The lowest [3,1]Pᵉ level of four electrons on a many-valley donor of charge 5, from its neighbours in Z

In an isotropic effective-mass model, four electrons with spin and valley labels are bound to a fixed charge Z = 5. In the continuum and in effective hartree, H = Σᵢ(pᵢ²/2 − 5/rᵢ) + Σᵢ<ⱼ 1/rᵢⱼ. The sector [3,1]Pᵉ has an orbital function of Young symmetry [3,1] (three electrons can share an orbital, but not four), L = 1 and even parity, with multiplets at E₁ ≤ E₂ ≤ …. Separate calculations give lower bounds on E₁ for two other values of the attracting charge Z, and for each a trial state with kinetic energy at most T, ⟨Σ1/rᵢ⟩ at least A and repulsion at most B:
Z | E₁ ≥ | T | A | B
4 | −14.3812 | 14.3693 | 8.2129 | 4.1133
6 | −35.7928 | 35.7908 | 13.2090 | 7.6727
What do these prove about E₁ at Z = 5, with no new integrals?

Bounds are rounded outwards (lower ones down, upper ones up), with square roots rounded up and E₁/Z² down. Gaps come from the printed bounds.

E₁ is a minimum over states, so each row gives an upper bound T − 5A + B. Shrinking all lengths by s makes that s²T − s(5A − B), whose least value is −(5A − B)²/(4T).
From Z = 4: 5A − B = 36.9512, so E₁ ≤ −22.5819 as it stands, and E₁ ≤ −23.7553 at s ≈ 1.2858.
From Z = 6: 5A − B = 58.3723, so E₁ ≤ −22.5815 as it stands, and E₁ ≤ −23.8002 at s ≈ 0.8155.

Without repulsion the sector begins with 1s²2p² at −31.25, so E₁ ≥ −(5/4)Z² ≥ −31.25. Gaps below are measured from −23.8002, relative to the 7.4498 between these two.

1. In lengths 1/Z, H/Z² has a unit attracting charge and a positive repulsion of strength 1/Z. So E₁/Z² can only rise as Z falls, and E₁ ≥ (5/6)² × (−35.7928) ≥ −24.8562, a gap of 14%.
2. A minimum of linear functions of Z is concave, and lies above its chords. As 5 = (1/2)·4 + (1/2)·6, E₁ ≥ (1/2)(−14.3812) + (1/2)(−35.7928) ≥ −25.0870, a gap of 17%. Even −(5/4)Z² alone would lose (5/4) × 1 × 1 = 1.25 to this chord, against the 1.29 lost here.
3. Likewise E₁/Z² is concave in 1/Z. As 1/5 = (2/5)/4 + (3/5)/6, E₁ ≥ 25[(2/5)(−0.8988250) + (3/5)(−0.9942445)] ≥ −23.9020, a gap of 1.4%.
4. By the dilation above, √(−E₁) is a maximum of the linear functions (ZA − B)/(2√T), so it's convex in Z. Then √(−E₁) ≤ (1/2) × 3.792256 + (1/2) × 5.982709, and E₁ ≥ −23.8875, a gap of 1.2%.
5. Its slope never exceeds the limit √(5/4), so Z = 4 alone gives √(−E₁) ≤ 3.792256 + 1 × 1.118034, and E₁ ≥ −24.1110, a gap of 4.2%.

Thus −23.8875 ≤ E₁ ≤ −23.8002, by step 4. Uncertified, an interpolation of separate variational energies at Z = 4, 6, 10 and 18 gives E₁ ≈ −23.8310, and step 4 with those energies as inputs gives −23.8789. So of the gap of 0.0873, about 0.0308 is in the borrowed trial state, 0.0479 in the chord and 0.0086 in the given lower bounds.